Barta's bound for the XXZ model on a tetrahedron with a bridging site beside each edge

For 10 spins 1/2, H = Σ (−SᵢˣSⱼˣ − SᵢʸSⱼʸ − 0.5 SᵢᶻSⱼᶻ) over 18 bonds: 1–2, 1–3, 1–4, 1–5, 1–6, 1–7, 2–3, 2–4, 2–5, 2–8, 2–9, 3–4, 3–6, 3–8, 3–10, 4–7, 4–9, 4–10. Bound the lowest energy E with total Sᶻ = 0, and the step from E to the lowest energy with Sᶻ = 1.

Bounds are rounded outwards (lower ones down, upper ones up) unless marked “about”, and the stars' minima are rounded down. Errors and the step's range come from the printed bounds.

Every exchange element is −1/2, though the graph has odd loops, so E ≥ min Hψ/ψ for any ψ > 0 on the 252 configurations with 5 spins down. If a counts antiparallel bonds, ψ = 1 has Hψ/ψ = −2.25 − 0.25a. As a is at most 12 and averages 18×2×5×5/(10×9) = 10, −5.25 ≤ E ≤ −4.750.

Take ψ = tᵃ with t = 1.04. Exchanging an antiparallel bond's spins adds −½t^(the change in a) to the diagonal energy. The worst configuration at each a:
a | configurations | down spins of the worst | Hψ/ψ
12 | 60 | {2…6} | 0.75 − ½(5 + 6t⁻² + t⁻⁴) ≥ −4.952
10 | 132 | {1…5} | 0.25 − ½(4t² + 6) ≥ −4.914
8 | 60 | {1,2,3,5,6} | −0.25 − ½(2t⁴ + 4t² + 2) ≥ −4.584
So E ≥ −4.952. Raising t worsens the row a = 10, and lowering it a = 12. Numerically, those values of a hold 53% and 30% of the true state's weight.

For comparison, a star of d bonds with Sᶻ = m has its lowest level at −Δ/4 − ½√((d+1)²/4 + (Δ² − 1)m²) if |m| ≤ (d − 1)/2, where Δ = −0.5 is the zz coupling. Its polarized states, at Δd/4, lie higher. H is half the sum of the stars of 2 and 6 bonds around every site, with the minima 0.125 − ½√(1.5² − 0.75×0.5²) and 0.125 − ½√(3.5² − 0.75×0.5²), so E ≥ ½(−6×0.594 − 4×1.612) = −5.006.

The eigenvector certifies −4.78118 ≤ E ≤ −4.78117. Barta's and Rayleigh's bounds, each optimized, with parameters counted after symmetry and errors relative to that upper end:
  tᵃ (1 parameter): −4.928 (3.1%) and −4.7793 (0.039%)
  a factor per bond (2 parameters): −4.853 (1.5%) and −4.78021 (0.020%)
  + pairs at distance 2 (3 parameters): −4.792 (0.23%) and −4.78116 (<0.001%)
  + all pairs (3 parameters): −4.792 (0.23%) and −4.78116 (<0.001%)
Rayleigh's best t is about 1.063, and at its unrounded value Barta's bound is about −5.01.

With 4 spins down, such functions give [−4.722, −4.69518]. So by them alone the step lies between −4.722 + 4.78116 = 0.05916 and −4.69518 + 4.792 = 0.09682. That sector's eigenvector certifies [−4.69526, −4.69525], and the two eigenvectors narrow the difference to [0.08591, 0.08593].